H in a magnetic field of 2 and in a cavity of radius 3, odd in z: finding a lower bound with a short, complete proof

An electron moves at distance r from a charge 1 fixed at the origin, and at distance ρ from the z axis. A magnetic field of strength 2 is parallel to z. In the symmetric gauge, and with spin left out, it adds 2²/8 times the squared distance from the axis. A hard wall confines it to r ≤ 3. E is the lowest level with angular momentum 0 about the z axis that is odd in z. In atomic units
  H = −∇²/2 + V, with V = ρ²/2 − 1/r.
A large variational calculation gives a computed E, which guides the searches but is not used in the proofs. The task is to prove a lower bound without a basis set, and to find an upper bound.

The configurations are 0 ≤ ρ ≤ r ≤ 3. The lowest state is unique and has no nodes beyond those that its symmetry forces, so it is χ times a function of r and ρ, where χ = z. As ∇²χ = 0, ∇²(χf) = χΔf, where Δf = ∇²f + 2∇χ·∇f/χ. Then
  |∇r|² = 1, |∇ρ|² = 1, ∇r·∇ρ = ρ/r, Δr = 4/r, Δρ = 1/ρ.

The local energy of φ = χ exp(−S) is
  W = Hφ/φ = V + ΔS/2 − |∇S|²/2.
For any state ψ of this form, integration by parts gives ⟨ψ|H − W|ψ⟩ = ∫|∇ψ − ψ∇φ/φ|²/2 ≥ 0, so E ≥ inf W (Barta's inequality). Here S must be finite inside the region. It may have cusps, but no kink across a surface, which would add a delta function to W. To be checked by hand, the proof must be short, so allow at most 25 terms in the numerator of W minus a constant, as one fraction in r and ρ. Limits are for ε → 0⁺. Proved bounds are rounded outwards.

A beam search adds simple terms to S one at a time, within that limit, with constants sized from the variational calculation. At each step it keeps up to three forms of S, judged by their gap to the computed E and the length of the numerator, and in all it tries about 60. The steps below retrace the start of the winning form, and show in hindsight that all but the last fall short of the final bound. Each new term is compared with others that are picked afterwards, from those that do clearly worse, or from the best few of those that are too long for the search.

Start with S = αr + β ln(9 − r²), for which
  W = (2α − 1)/r + ρ²/2 − 5β/(9 − r²) − 2βr²/(9 − r²)² − (α − 2βr/(9 − r²))²/2.
A search over simple configurations finds a few that bound inf W from above.
  At r = ε, ρ = ε (at the origin, perpendicular to the axis), εW tends to C₁ = 2α − 1, which must not be negative.
  At r = 2, ρ = 0 (along the axis), W is W₁ = −α²/2 + 4αβ/5 − 8β²/25 + α − 33β/25 − 1/2.
So inf W ≤ W₁ + 13C₁/40 = −α²/2 + 4αβ/5 − 8β²/25 + 33α/20 − 33β/25 − 33/40 = 429/800 − (20α − 16β − 33)²/800. Whatever the coefficients, that is at most 0.54.

Some candidates for a term γf, with all the coefficients optimized (computed):
  f | terms in the numerator | best γ | inf W
  ρ²/(5 + r²) | 30 | 1.4 | 0.74
  ρ⁴/r | 24 | no gain (meaning under about 1% of what is left to gain)
  r² | 11 | 0.037 | 0.46
  ρ² | 12 | 0.27 | 0.83
  r/(2 + ρ²) | 36 | −0.59 | 0.76
  rρ² | 17 | 0.060 | 0.54
  ln(2 + ρ²) | 21 | 0.56 | 0.82
The winning form has f = ρ², for which Δf = 4, so that S = αr + β ln(9 − r²) + γρ².
The winning form has two more terms, ρ⁴ and ln(3 + r), which raise inf W to about 0.920 (computed). But no short proof is found beyond this step, so stop here.
This step's optimum has α ≈ 0.637, β ≈ −0.644 and γ ≈ 0.271. To leave room to round the coefficients, aim for E ≥ 0.82. No short proof of that is found, nor of E ≥ 0.8, so settle for E ≥ 0.7. The best bound proved along the way is E ≥ 0.9, with S = 31r/50 − 19 ln(9 − r²)/20 + 13ρ²/50 − ρ⁴/100, but its proof is not short enough to check by hand.

Round the coefficients to fractions one at a time, optimizing the rest again. Repeat with larger denominators, and keep the shortest proof found. With S = 2r/3 − 2 ln(9 − r²)/3 + ρ²/4,
  ∂S/∂r = 2/3 + 4r/(3(9 − r²)) = 2(9 + 2r − r²)/(3(9 − r²))
  ∂S/∂ρ = ρ/2
  ΔS = 8/(3r) + 1 + 20/(3(9 − r²)) + 8r²/(3(9 − r²)²)
Multiply W − 0.7 by D = 360r(9 − r²)², which is positive, one part at a time:
  D(V − 0.7) = −29160 − 20412r + 6480r² + 4536r³ + 14580rρ² − 360r⁴ − 252r⁵ − 3240r³ρ² + 180r⁵ρ²
  DΔS/2 = 38880 + 25380r − 8640r² − 3960r³ + 480r⁴ + 180r⁵
  D|∇S|²/2 = 80r(9 + 2r − r²)² + 120ρ²(9 + 2r − r²)(9 − r²) + 45rρ²(9 − r²)²
    = 6480r + 2880r² + 9720ρ² − 1120r³ + 5805rρ² − 320r⁴ − 2160r²ρ² + 80r⁵ − 1050r³ρ² + 120r⁴ρ² + 45r⁵ρ²
  N = D(W − 0.7) = 9720 − 1512r − 5040r² − 9720ρ² + 1696r³ + 8775rρ² + 440r⁴ + 2160r²ρ² − 152r⁵ − 2190r³ρ² − 120r⁴ρ² + 135r⁵ρ²
Put r = 3 − 3v and ρ = 3w − 3vw, with 0 ≤ v ≤ 1 and 0 ≤ w ≤ 1. Then
  N = 4320 − 63504v² + 181008v³ − 116640vw² − 149040v⁴ + 1239300v²w² + 36936v⁵ − 4199040v³w² + 6535485v⁴w² − 5143095v⁵w² + 1979235v⁶w² − 295245v⁷w²
    = 216(1 − w²)N₁ + 27w²N₂
  N₁ = 20 − 294v² + 838v³ − 690v⁴ + 171v⁵ = 111v⁴(1 − v) + 99v⁴(1 − v)² + 20(1 + 5v)(1 − v)⁵ + 6v² + 38v³ + v⁶
  N₂ = 160 − 4320v + 43548v² − 148816v³ + 236535v⁴ − 189117v⁵ + 73305v⁶ − 10935v⁷
    = 40(1 − v)²(2 − 25v + 33v²)² + 1000v²(1 − 2v²)²(1 − v²) + v²(1 − v)²(1027 + 1024v² + 14800v⁴)/4 + 1211v²(1 − v²)/4 + 7097v²(1 − v)⁵/2 + 93v⁶/2 + 27v⁷/2 + 300v⁸
In the final forms, every term is a product of squares and of factors that are nonnegative in the allowed ranges, so W ≥ 0.7 everywhere, and E ≥ 0.7.

For an upper bound, try ψ = χP, with P equal to (9 − r²) times a polynomial. With the parameters optimized (computed), a constant polynomial gives 1.521. Add up to three more terms, one at a time, for as long as each closes at least 5% of the gap to the computed E and leaves the working short.
For the first of them, eight candidates are tried. The best, and a few of those that do clearly worse, would give:
  r² − ρ²: 1.475
  r²: 1.148
  ρ²: 1.178
  r: 1.088
  ρ⁴: 1.315
Keep r.
The other seven are tried for the next term, and are listed in the same way:
  ρ⁴: 1.080
  r²: 1.041
  r³: 1.043
  r² − ρ²: 1.022
Keep r² − ρ².
The other six are tried for the next term, and are listed in the same way:
  r⁴: 1.0003
  rρ²: 0.9806
  ρ²: 0.9972
  ρ⁴: 0.9814
Keep rρ².

Take S = 0 and P = (48 − 25r + 4r² − 4ρ² + rρ²)(9 − r²). By the variational principle E ≤ ⟨WP² + |∇P|²/2⟩/⟨P²⟩, where ⟨X⟩ is the mean of X with weight |χ|². Here
  W = V + ΔS/2 − |∇S|²/2 = ρ²/2 − 1/r
  P² = 186624 − 194400r + 40257r² − 31104ρ² + 27000r³ + 23976rρ² − 14562r⁴ + 270r²ρ² + 1296ρ⁴ + 1200r⁵ − 4680r³ρ² − 648rρ⁴ + 721r⁶ + 1092r⁴ρ² − 207r²ρ⁴ − 200r⁷ + 152r⁵ρ² + 144r³ρ⁴ + 16r⁸ − 82r⁶ρ² − 2r⁴ρ⁴ + 8r⁷ρ² − 8r⁵ρ⁴ + r⁶ρ⁴
  |∇P|²/2 = 50625/2 + 5400r + 16200ρ²/r − 16587r² − 1755ρ² + 1800r³ − 10944rρ² − 648ρ⁴/r + 6393r⁴/2 + 3504r²ρ² − 747ρ⁴/2 − 1200r⁵ + 1176r³ρ² + 504rρ⁴ + 128r⁶ − 635r⁴ρ² − 3r²ρ⁴ + 64r⁵ρ² − 64r³ρ⁴ + 2r⁶ρ² + 21r⁴ρ⁴/2
Averaged over directions with weight |χ|², ρ² → 2r²/5, ρ⁴ → 8r⁴/35 and ρ⁶ → 16r⁶/105. The radial integral has the weight r⁴, with r from 0 to 3. Every integrand is then a polynomial.
With the exact means, ⟨P²⟩ ≈ 1870 and ⟨WP² + |∇P|²/2⟩ ≈ 1835, which proves E ≤ 0.982.

Together, 0.7 ≤ E ≤ 0.982, a window of 0.282.